Squares of differential operators for a quartic dispersion

(a) On the line, with p = −i d/dx, let H = p⁴ + 6p² + 3x⁴ − x². Enclose E₀, the infimum of ⟨H⟩.
(b) As in (a), with H = p⁴ + 6p² + 4x⁴ − x².

Bounds are rounded outwards (lower ones down, upper ones up). Gaps and percentages come from the rounded numbers as printed.

(a) H is real, so take ψ real. Products are reduced by parts: ∫fψψ′ = −½∫f′ψ², ∫fψ′ψ″ = −½∫f′ψ′² and ∫fψψ″ = ∫(½f″ψ² − fψ′²).

The squares
  ‖ψ″ + (1/2)ψ‖² = ⟨p⁴ − p² + 1/4⟩
  3‖x²ψ − (2/3)ψ‖² = ⟨3x⁴ − 4x² + 4/3⟩
  7‖ψ′ + (9/14)xψ‖² = ⟨7p² + (81/28)x² − 9/2⟩
  (3/28)‖xψ‖² = ⟨(3/28)x²⟩
add up to ⟨H − 35/12⟩, so E₀ ≥ 35/12 > 2.91.

Mixing xψ′ into the squares does better:
  ‖ψ″ + (43/25)x²ψ + (46/25)xψ′ + (11/25)ψ‖² = ⟨p⁴ − (34/625)px²p − (68/25)p² + (1849/625)x⁴ − (4988/625)x² + 353/125⟩
  (26/625)‖x²ψ + (11/13)xψ′ − (23/26)ψ‖² = ⟨(242/8125)px²p + (26/625)x⁴ − (112/625)x² + 207/3250⟩
  (8/325)‖xψ′ + (7/8)ψ‖² = ⟨(8/325)px²p − 7/2600⟩
  (218/25)‖ψ′ + (197/218)xψ‖² = ⟨(218/25)p² + (38809/5450)x² − 197/25⟩
  (213/5450)‖xψ‖² = ⟨(213/5450)x²⟩
These add up to ⟨H − 999/200⟩, so E₀ ≥ 999/200 > 4.99.

The state e^(−x²/2) has ⟨p⁴⟩ = 3/4, ⟨p²⟩ = 1/2, ⟨x⁴⟩ = 3/4 and ⟨x²⟩ = 1/2, so E₀ ≤ 3/4 + 3 + 9/4 − 1/2 = 11/2 = 5.5.

The state (1 + x²/2)e^(−3x²/4) has ⟨p⁴⟩ = 171/272, ⟨p²⟩ = 31/68, ⟨x⁴⟩ = 131/153 and ⟨x²⟩ = 29/51, so E₀ ≤ 171/272 + 93/34 + 131/51 − 29/51 = 1459/272 < 5.37.

So 4.99 ≤ E₀ ≤ 5.37, a gap of 7.1% of the height above the least value of H's Weyl symbol (5.38). Numerically (uncertified) E₀ ≈ 5.292. On the same scale the lower bounds 2.91 and 4.99 miss it by 44% and 5.6%, and the upper bounds 5.50 and 5.37 by 3.9% and 1.4%.

(b) The squares
  ‖ψ″ + (1/3)ψ‖² = ⟨p⁴ − (2/3)p² + 1/9⟩
  4‖x²ψ − (2/3)ψ‖² = ⟨4x⁴ − (16/3)x² + 16/9⟩
  (20/3)‖ψ′ + (4/5)xψ‖² = ⟨(20/3)p² + (64/15)x² − 16/3⟩
  (1/15)‖xψ‖² = ⟨(1/15)x²⟩
add up to ⟨H − 31/9⟩, so E₀ ≥ 31/9 > 3.444.

Mixing xψ′ into the squares does better:
  ‖ψ″ + 2x²ψ + 2xψ′ + (1/2)ψ‖² = ⟨p⁴ − 3p² + 4x⁴ − 10x² + 13/4⟩
  9‖ψ′ + xψ‖² = ⟨9p² + 9x² − 9⟩
These add up to ⟨H − 23/4⟩, so E₀ ≥ 23/4 = 5.75.

The state e^(−x²/2) has ⟨p⁴⟩ = 3/4, ⟨p²⟩ = 1/2, ⟨x⁴⟩ = 3/4 and ⟨x²⟩ = 1/2, so E₀ ≤ 3/4 + 3 + 3 − 1/2 = 25/4 = 6.25.

The state (1 + x²/2)e^(−7x²/8) has ⟨p⁴⟩ = 637/704, ⟨p²⟩ = 49/88, ⟨x⁴⟩ = 4/7 and ⟨x²⟩ = 106/231, so E₀ ≤ 637/704 + 147/44 + 16/7 − 106/231 = 89777/14784 < 6.073.

So 5.750 ≤ E₀ ≤ 6.073, a gap of 5.3% of the height above the least value of H's Weyl symbol (6.06). Numerically (uncertified) E₀ ≈ 5.9982. On the same scale the lower bounds 3.444 and 5.750 miss it by 42% and 4.1%, and the upper bounds 6.250 and 6.073 by 4.2% and 1.2%.